Certifying the spin gap of a C₁₂H₁₂ non-Kekulé diradical with one square in the Hubbard model

The molecule is C₁₂H₁₂, with the SMILES [CH2]C(=C)C=C([CH2])C1=CC(C=C)=C1. Its 12 carbons, numbered in that order, have one π orbital each, and the 12 bonds are 1–2–3, 4–5–6, 7–8–9–10–11, 2–4, 5–7, 7–12 and 9–12. The Hamiltonian is H = −t Σ hᵢⱼ + U Σ nᵢ↑nᵢ↓, where hᵢⱼ = Σσ (c†ᵢσ cⱼσ + h.c.) hops along a bond. Here t = 1 and U = 3, so energies are in units of t.

For 12 π electrons in this finite lattice model, E(S) is the lowest energy with total spin S. Which spin lies lowest, and by how much?

Bounds are rounded outwards (lower ones down, upper ones up). Gaps and percentages come from the rounded numbers.

The Hückel levels are ±2.348, ±1.890, ±1.414, ±0.956 and 0 (four times), so 12 free electrons leave an open shell, with four in the four orbitals at 0. Atoms 1, 3, 4, 6, 7, 9 and 11 form one sublattice, against five in the other, so Lieb's theorem gives S = 1, but not the size of the gap. The table has the first four of the seven possible spins.

S | multiplets | free electrons | E(S) ≤ (Lanczos vector)
0 | 226,512 | −13.22 | −7.362
1 | 382,239 | −13.22 | −7.529
2 | 196,625 | −13.22 | −7.371
3 | 44,044 | −11.30 | −6.348

The trial states suggest Δ = E(2) − E(1) ≈ 0.158, but a positive lower bound on Δ needs a lower bound on E(2) above −7.529. We minimize ⟨H⟩ over moments for which ⟨A†B⟩ is a positive semidefinite matrix, and verify the dual solution in interval arithmetic. The sector enters as ⟨A†Z⟩ = 0 for Z = Σnᵢ − 12 and the total Sᶻ − S and S⁺, which annihilate a multiplet's top state. Moments are averaged over particle–hole conjugation and the four permutations of the atoms that preserve H. Rung 0 draws A and B from 1, cᵢσ, nᵢ, nᵢ↑nᵢ↓, cᵢ↑cᵢ↓ and the spins Sᵢ, and each later rung adds a family, all together with adjoints, spin-rotated images and i ↔ j.

rung | added | moments | seconds | E(1) ≥ | E(2) ≥ | Δ ≥ | Δ ≤
0 | – | 394 and 394 | 0.3 | −13.217 | −13.217 | −5.688 | 5.846
1 | nᵢ↓cᵢ↑ on the 12 atoms | 533 and 533 | 0.5 | −8.464 | −7.925 | −0.396 | 1.093
2 | Sᶻᵢcⱼ↑ + S⁻ᵢcⱼ↓ on the 12 bonds | 1002 and 1002 | 2.0 | −7.864 | −7.607 | −0.078 | 0.493
3 | Sᶻᵢcₖ↑ + S⁻ᵢcₖ↓ on the 14 pairs i, k two bonds apart | 1864 and 1864 | 8.7 | −7.673 | −7.531 | −0.002 | 0.302
4 | c†ⱼ↓cᵢ↑cᵢ↓ on the 12 bonds | 2827 and 2827 | 26 | −7.668 | −7.522 | 0.007 | 0.297
5 | nᵢcⱼ↑ on the 12 bonds | 3987 and 3987 | 71 | −7.639 | −7.475 | 0.054 | 0.268
6 | c†ᵢσ cⱼσ′ and cᵢσ cⱼσ′ on the 12 bonds | 4484 and 4484 | 127 | −7.635 | −7.472 | 0.057 | 0.264

Rung 4 is the first to prove Δ > 0 at these digits, and the last bracket is 131% as wide as the expected gap. For the other spins, rung 6 gives E(0) ≥ −7.617 and rung 1 without the condition on S⁺ gives E(S) ≥ −6.859 for all S ≥ 3. That doesn't exclude them all. The differences of each rung's two lower bounds, 0.539, 0.257, 0.142, 0.146, 0.164 and 0.163 from rung 1 on, are only estimates. At rung 3, a rotation-invariant mixture with only ⟨S²⟩ ≥ 6 has 905 moments and gives E(2) ≥ −7.687, a loss of 0.156. Keeping Sᶻ = 2 but dropping the condition on S⁺ gives −7.532, a loss of 0.001.

Some uncertified moments at rung 6, beside the symmetry-averaged trial states', are:

moment | S = 1, optimum | S = 1, trial | S = 2, optimum | S = 2, trial
⟨Sᶻ₁⟩ | 0.328 | 0.352 | 0.358 | 0.361
⟨Sᶻ₂⟩ | −0.105 | −0.124 | −0.117 | −0.130
⟨Sᶻ₄⟩ | 0.219 | 0.263 | 0.268 | 0.287
⟨Sᶻ₅⟩ | −0.066 | −0.094 | −0.084 | −0.108
⟨Sᶻ₆⟩ | 0.202 | 0.253 | 0.313 | 0.313
⟨Sᶻ₇⟩ | 0.061 | 0.099 | 0.135 | 0.158
⟨Sᶻ₈⟩ | −0.020 | −0.108 | 0.252 | 0.251
⟨Sᶻ₉⟩ | 0.047 | 0.083 | 0.125 | 0.146
⟨h₁₂⟩ | 1.027 | 1.041 | 1.024 | 1.039
⟨h₂₄⟩ | 0.913 | 0.883 | 0.910 | 0.889
⟨h₄₅⟩ | 0.965 | 0.948 | 0.949 | 0.941
⟨h₅₆⟩ | 1.122 | 1.157 | 1.080 | 1.126
⟨h₅₇⟩ | 0.819 | 0.782 | 0.865 | 0.830
⟨h₇₈⟩ | 0.859 | 0.852 | 0.850 | 0.851
⟨h₈₉⟩ | 0.846 | 0.836 | 0.839 | 0.845
⟨h₉,₁₀⟩ | 0.883 | 0.850 | 0.932 | 0.897
electrons per orbital at −1.414 | 1.853 | 1.842 | 1.850 | 1.850
electrons per orbital at −0.956 | 1.783 | 1.776 | 1.744 | 1.774
electrons per orbital at 0.000 | 1.000 | 1.000 | 1.000 | 1.000
electrons per orbital at 0.956 | 0.217 | 0.224 | 0.256 | 0.226

For other values of U the first rungs give these lower bounds on Δ.

U | E(1) ≤ | E(2) ≤ | difference | rung 1 | rung 2 | rung 3
1 | −10.910 | −10.883 | 0.027 | −0.068 | −0.021 | −0.003
2 | −9.024 | −8.935 | 0.089 | −0.233 | −0.055 | −0.005
4 | −6.366 | −6.156 | 0.210 | −0.511 | −0.092 | 0.006
8 | −3.757 | −3.516 | 0.241 | −0.564 | −0.104 | 0.046
16 | −1.989 | −1.832 | 0.157 | −0.375 | −0.071 | 0.055